Moment bounds for ions of spin 1 and 3/2 joined by a ligand at 100°

The cluster has seven orbitals and nine electrons, with model parameters in eV:
- ion A: orbitals d₁ and d₂ at ε = −4.4; U = 5, J = 0.8
- ligand L: orbitals x and y at ε = −8; U = 4, J = 0.8
- ion B: orbitals d₁, d₂ and d₃ at ε = −7.8; U = 5, J = 0.8
Each atom has Σ εᵢnᵢ + U Σ nᵢ↑nᵢ↓, plus Kanamori's (U − 5J/2)nᵢnⱼ − 2J Sᵢ·Sⱼ + J(c†ᵢ↑c†ᵢ↓cⱼ↓cⱼ↑ + h.c.) for each pair of its orbitals. The hopping −t Σσ (c†ᵢσ cⱼσ + h.c.) has t = 0.61 for A(d₁)–L(x); t = −0.61 for B(d₁)–L(x); t = 0.51 for A(d₁)–L(y) and B(d₁)–L(y).

E(S) is this finite model's lowest energy with total spin S, measured from −37.8 eV, the rounded minimum without hopping. Do high-degree operators on single atoms or bilinears between atoms give the better lower bound?

Bounds are rounded outwards (lower ones down, upper ones up). Gaps and percentages come from the printed numbers, and those marked ≤ are rounded up.

Writing n(s) for n electrons with spin s, the interacting atoms have these lowest energies at and near their fillings:
- A: 1(1/2) at −4.4; 2(0) at −4.6; 2(1) at −6.2; 3(1/2) at −2.2
- L: 2(0) at −12.8; 2(1) at −14.4; 3(1/2) at −16; 4(0) at −16
- B: 2(0) at −11.4; 2(1) at −13; 3(1/2) at −13.2; 3(3/2) at −15.6; 4(0) at −10; 4(1) at −11.6

Without hopping, a lowest state has 2(1) on A, 4(0) on L and 3(3/2) on B, at −6.2 − 16 − 15.6. With it, numerical eigenvectors give E(1/2) ≤ −0.30238, E(3/2) ≤ −0.30245 and E(5/2) ≤ −0.30257. For certified lower bounds we minimize ⟨H⟩ over symmetric moments that make ⟨X†Y⟩ positive semidefinite for X and Y in one list for the whole cluster, in a state annihilated by Σnᵢ − 9, by the total Sᶻ − S and S⁺, and by operators that lead to an impossible sector. The list always has 1, c, c† and the bilinears within each atom.

One route adds the bilinears between atoms, which gives the D, Q and G conditions. The other makes each interacting atom's density matrix positive, and adds the spin-½ parts of its cubic operators c†cc and quintic ones c†c†ccc, with adjoints, in which just one orbital, a hopping one, appears an odd number of times. For example, with A's orbitals numbered in order, the commutator of c₁↑ with that atom's energy is −4.4c₁↑ + 5n₁↓c₁↑ + 2.6n₂↑c₁↑ + 3.4n₂↓c₁↑ − 0.8S⁻₂c₁↓ + 0.8c†₁↓c₂↓c₂↑. Spin dressing adds Sᶻc↑ + S⁻c↓, with an ion's spin and another atom's hopping electron.

constraints | moments for each S | seconds | E(1/2) ≥ | E(3/2) ≥ | E(5/2) ≥ | gap/|E(3/2)|
atomic density matrices | 211, 211, 211 | 0.6 | −0.3610 | −0.3378 | −0.3042 | 12%
those + cubic | 451, 451, 451 | 2.1 | −0.3114 | −0.3092 | −0.30258 | 2.2%
those + cubic + quintic | 1335, 1335, 1335 | 20 | −0.3110 | −0.3089 | −0.30258 | 2.1%
DQG | 359, 359, 359 | 1 | −0.30254 | −0.30247 | −0.30258 | ≤0.01%
DQG + atomic density matrices | 409, 409, 409 | 2.3 | −0.30254 | −0.30247 | −0.30258 | ≤0.01%
both routes | 1453, 1453, 1453 | 34 | −0.30251 | −0.30247 | −0.30258 | ≤0.01%
both + spin dressing | 1807, 1807, 1807 | 62 | −0.30241 | −0.30246 | −0.30258 | ≤0.01%

For the quartet, which hopping takes down to −0.302 eV, DQG ends within 0.02 meV, while the atomic route leaves 6.45 meV. These are some uncertified optimal moments for S = 3/2, each rounded on its own, where a hop is Σσ (c†c + h.c.).

mean of | first row | with cubic | DQG | last row | trial state, symmetrized
electrons in A(d₁) | 1.000 | 1.017 | 1.034 | 1.034 | 1.034
electrons in A(d₂) | 1.083 | 1.025 | 1.000 | 1.000 | 1.000
electrons in L(x) | 1.936 | 1.956 | 1.959 | 1.959 | 1.959
electrons in L(y) | 1.980 | 1.970 | 1.972 | 1.972 | 1.972
electrons in B(d₁) | 1.000 | 1.029 | 1.034 | 1.034 | 1.034
electrons in B(d₂) | 1.000 | 1.001 | 1.000 | 1.000 | 1.000
spin squared on A | 1.896 | 1.947 | 1.957 | 1.957 | 1.957
spin squared on B | 3.748 | 3.695 | 3.690 | 3.690 | 3.690
hop A(d₁)–L(x) | 0.423 | 0.298 | 0.281 | 0.281 | 0.281
hop A(d₁)–L(y) | 0.156 | 0.243 | 0.233 | 0.233 | 0.233
hop L(x)–B(d₁) | −0.422 | −0.291 | −0.281 | −0.281 | −0.281
hop L(y)–B(d₁) | 0.154 | 0.237 | 0.233 | 0.233 | 0.233
spin product of A and B | −0.966 | −0.967 | −0.971 | −0.971 | −0.971

Scaling every hopping changes the comparison as follows, leaving out S = 5/2 (within 1 meV throughout).

S | factor | E(S) ≤ | with cubic | gap | DQG | gap
1/2 | 0.25 | −0.019697 | −0.019735 | 0.19% | −0.019699 | ≤0.02%
1/2 | 0.5 | −0.078101 | −0.07870 | 0.77% | −0.078114 | ≤0.02%
1/2 | 2 | −1.0908 | −1.192 | 9.3% | −1.0924 | 0.15%
1/2 | 4 | −3.4336 | −4.058 | 18% | −3.4848 | 1.5%
3/2 | 0.25 | −0.019697 | −0.019730 | 0.17% | −0.019699 | ≤0.02%
3/2 | 0.5 | −0.078107 | −0.07859 | 0.62% | −0.078109 | ≤0.01%
3/2 | 2 | −1.09118 | −1.1589 | 6.2% | −1.09131 | ≤0.02%
3/2 | 4 | −3.5527 | −3.917 | 10% | −3.5574 | 0.13%